Rydberg blockade on a 12-site fragment of the body-centred cubic lattice, at detuning Δ = 0

Among 12 atoms, the blockaded pairs are 1–4, 2–5, 2–6, 3–7, 3–8, 4–5, 4–8, 5–9, 5–10, 6–10, 7–11, 8–9, 8–11, 9–12. No such pair may be doubly excited. In units of half the Rabi frequency, H = −Σ σˣᵢ − Δk on the allowed configurations, where k counts excited atoms and Δ = 0. Bound the lowest energy E₀.

Bounds, including those on Hψ/ψ, ⟨k⟩ and the cliques' levels, are rounded outwards (lower ones down, upper ones up). Widths come from the printed bounds.

Keeping the blockade only inside the cliques {1,4}, {2,6}, {3,8}, {5,10}, {7,11}, {9,12} enlarges the space, which can only lower the energy. Each clique is then a superatom whose drive grows as √size, with lowest level −√2 > −1.415, so E₀ ≥ −6×1.415 = −8.49.

Off-diagonal elements are ≤ 0, so E₀ ≥ min Hψ/ψ for any ψ > 0 (Barta). The N(k) configurations with k excitations leave at most F(k) atoms free to be excited. Take ψ = 0.71ᵏ. Then Hψ/ψ (last column) is lowest for an excited set that leaves the most free:
k | N | such a set | its free atoms | F | −k/0.71 − 0.71F ≥
0 | 1 | {} | {1…12} | 12 | −8.52
1 | 12 | {1} | {2,3,5…12} | 10 | −8.51
2 | 52 | {1,12} | {2,3,5,6,7,8,10,11} | 8 | −8.5
3 | 104 | {1,2,10} | {3,7,8,9,11,12} | 6 | −8.49
4 | 101 | {1,2,10,12} | {3,7,8,11} | 4 | −8.48
5 | 44 | {1,2,3,10,11} | {9,12} | 2 | −8.47
6 | 7 | {1,2,3,9,10,11} | {} | 0 | −8.46
So this ψ gives E₀ ≥ −8.52. From above, ψ = 0.7ᵏ weights the rows by N×0.49ᵏ ≈ 1, 5.88, 12.5, 12.2, 5.82, 1.24, 0.0969. The unrounded weights give ⟨k⟩ ≥ 2.518, so E₀ ≤ −(2/0.7)⟨k⟩ ≤ −7.19.

Now let ψ be any function of k. Barta gives E₀ ≥ −8.49 if every ratio r(k) = ψ(k+1)/ψ(k) has F(k)r(k) ≤ 8.49 − k/r(k−1). Rounding each down:
  r(0) = 8.49/12 → 0.707
  r(1) = (8.49 − 1/0.707)/10 → 0.707
  r(2) = (8.49 − 2/0.707)/8 → 0.707
  r(3) = (8.49 − 3/0.707)/6 → 0.707
  r(4) = (8.49 − 4/0.707)/4 → 0.708
  r(5) = (8.49 − 5/0.708)/2 → 0.713
and finally 8.49 − 6/0.713 ≈ 0.075 ≥ 0. This is a tridiagonal eigenproblem with squared off-diagonals (k+1)F(k) = 12, 20, 24, 24, 20, 12. Rayleigh's upper bound replaces F(k) by its mean (k+1)N(k+1)/N(k), giving 12, 2²×52/12 ≈ 17.3, 3²×104/52 ≈ 18.0, 4²×101/104 ≈ 15.5, 5²×44/101 ≈ 10.9, 6²×7/44 ≈ 5.73.

Barta's and Rayleigh's bounds, each optimized separately, with parameters counted after symmetry and widths relative to the 7.3562 that driving provably gains:
  ψ(k), from the two tridiagonal eigenvalues (6 parameters): [−8.4853, −7.2145], 17%
  a factor per excited atom (5 parameters): [−8.4853, −7.3161], 16%
  × a function of k (10 parameters): [−8.1948, −7.3218], 12%
  × a factor per free atom (14 parameters): [−7.4897, −7.3541], 1.8%
  × second-neighbour pair factors (18 parameters): [−7.4607, −7.3546], 1.4%
  eigenvector (all 321 configurations): [−7.3563, −7.3562]

Elsewhere ψ(k) gives [−2.70, −2.56] at Δ = −4, [−16.40, −14.66] at Δ = 2 and [−120.60, −120.28] at Δ = 20. For large Δ the ends approach −6Δ − 12/Δ and −6Δ − 5.73/Δ.